Heisenberg trigonal bipyramid of five spins with a staggered mode

With Pauli matrices X, Y, Z, and no cut-off on the quanta, whose energy is the unit,
H = h + a†a + gV(a + a†), g = 0.3,
h = 0.25(X₁X₂ + Y₁Y₂ + Z₁Z₂ + X₁X₃ + Y₁Y₃ + Z₁Z₃ + X₁X₄ + Y₁Y₄ + Z₁Z₄ + X₁X₅ + Y₁Y₅ + Z₁Z₅ + X₂X₃ + Y₂Y₃ + Z₂Z₃ + X₂X₄ + Y₂Y₄ + Z₂Z₄ + X₂X₅ + Y₂Y₅ + Z₂Z₅ + X₃X₄ + Y₃Y₄ + Z₃Z₄ + X₃X₅ + Y₃Y₅ + Z₃Z₅),
V = Z₁ − Z₂ − Z₃ − Z₄ − Z₅.
Enclose the lowest energy E.

Bounds, which may include a small safety margin, are rounded outwards (lower ones down, upper ones up). Gaps come from the printed numbers.

h has the lowest level −1.750. With |A|² = A†A, dropping |a + gV|² leaves h − 0.09V² ≥ −2.384, where
V² = 5 − 2(Z₁Z₂ + Z₁Z₃ + Z₁Z₄ + Z₁Z₅ − Z₂Z₃ − Z₂Z₄ − Z₂Z₅ − Z₃Z₄ − Z₃Z₅ − Z₄Z₅).
The bound ignores the commutators
C = [h, V] = i(X₁Y₂ − Y₁X₂ + X₁Y₃ − Y₁X₃ + X₁Y₄ − Y₁X₄ + X₁Y₅ − Y₁X₅),
D = [V, C] = −4(X₁X₂ + Y₁Y₂ + X₁X₃ + Y₁Y₃ + X₁X₄ + Y₁Y₄ + X₁X₅ + Y₁Y₅),
C†C = 8 − 2(Z₁Z₂ + Z₁Z₃ + Z₁Z₄ + Z₁Z₅ − X₂X₃ − Y₂Y₃ − X₂X₄ − Y₂Y₄ − X₂X₅ − Y₂Y₅ − X₃X₄ − Y₃Y₄ − X₃X₅ − Y₃Y₅ − X₄X₅ − Y₄Y₅).

Eigenstates have ⟨[H, Va]⟩ = ⟨(C − V)a − gV²⟩ = 0. Adding cg times this and its adjoint turns the square into |a + g(1 − c)V − gcC|², and leaves h − g²[(1 + c²)V² − c(1 − c)D + c²C†C]. Its lowest level, a lower bound on E for any c, is at least −2.352 at c = 0.05, −2.331 at 0.1, −2.323 at 0.15, −2.326 at 0.2 and −2.367 at 0.25 (near the best of eleven values tried, 9 ms in all). For c = 0.15 the operator is
h − 0.092025V² + 0.011475D − 0.002025C†C = −0.476325 + 0.2041(X₁X₂ + Y₁Y₂ + X₁X₃ + Y₁Y₃ + X₁X₄ + Y₁Y₄ + X₁X₅ + Y₁Y₅) + 0.4381(Z₁Z₂ + Z₁Z₃ + Z₁Z₄ + Z₁Z₅) + 0.24595(X₂X₃ + Y₂Y₃ + X₂X₄ + Y₂Y₄ + X₂X₅ + Y₂Y₅ + X₃X₄ + Y₃Y₄ + X₃X₅ + Y₃Y₅) + 0.06595(Z₂Z₃ + Z₂Z₄ + Z₂Z₅ + Z₃Z₄ + Z₃Z₅) − 0.00405(X₄X₅ + Y₄Y₅) − 0.18405Z₄Z₅.

The adiabatic bound works with the coordinate q = (a + a†)/2 instead. The zero-point energy of an oscillator of frequency κ gives a†a ≥ (1 − κ²)q² − (1 − κ)/2, and what is left can be minimized at each q. The lowest level of h + 0.6qV is concave in q, so it lies above its chords, and its slope is at most 3 in size. At q = 0, ±0.25, …, ±1.75 it is at least −1.751, −2.046, −2.406, −2.801, −3.214, −3.713, −4.44, −5.171. With κ = 0.2 the worst piece is −0.054 − 2.924q + 0.96q² − 0.4, at q ≈ 1.523, so E ≥ −2.681. A finer and wider grid gives −2.680 at κ = 0.2, and a coherent state at q = 0.8125 gives E ≤ −2.241.

Ritz gives −2.084 with 1 quantum, −2.214 with 2, −2.2708 with 4 and −2.2738179 with 8. From below, E ≥ x if every 32×32 pivot Fₙ = h + n − x − (n + 1)g²VFₙ₊₁⁻¹V is positive, where a completed square shows Fₙ ≥ n/2 for large n. With that and Ritz at 21 quanta, E is in [−2.2738187, −2.2738186] (40 ms). Relative to the shift from h's level (≈ 0.524) the gaps are 21% (square), 9.4% (commutator) and 78% (adiabatic).

uncertified means | h | V² | D | C†C
lowest level at c = 0 | −1.70 | 7.61 | 8.57 | 8.00
at c = 0.15 | −1.67 | 7.92 | 7.72 | 8.00
Ritz state, with ⟨a†a⟩ ≈ 0.62 | −1.60 | 8.18 | 6.35 | 8.00

As g varies, with the lower bounds on the left:
g | square | commutator (c) | adiabatic (κ) | E | coherent state
0.075 | −1.786 | −1.780 (0.2) | −1.894 (0.85) | [−1.775, −1.774] | −1.766
0.15 | −1.898 | −1.874 (0.2) | −2.081 (0.65) | [−1.854, −1.853] | −1.827
0.225 | −2.093 | −2.049 (0.2) | −2.329 (0.45) | [−2.011, −2.010] | −1.972
0.3 | −2.384 | −2.323 (0.15) | −2.680 (0.2) | [−2.274, −2.273] | −2.241
0.45 | −4.967 | −4.944 (0.05) | −5.404 (0.05) | [−4.920, −4.919] | −4.914
0.6 | −8.848 | −8.832 (0.03) | −9.311 (0.05) | [−8.815, −8.814] | −8.812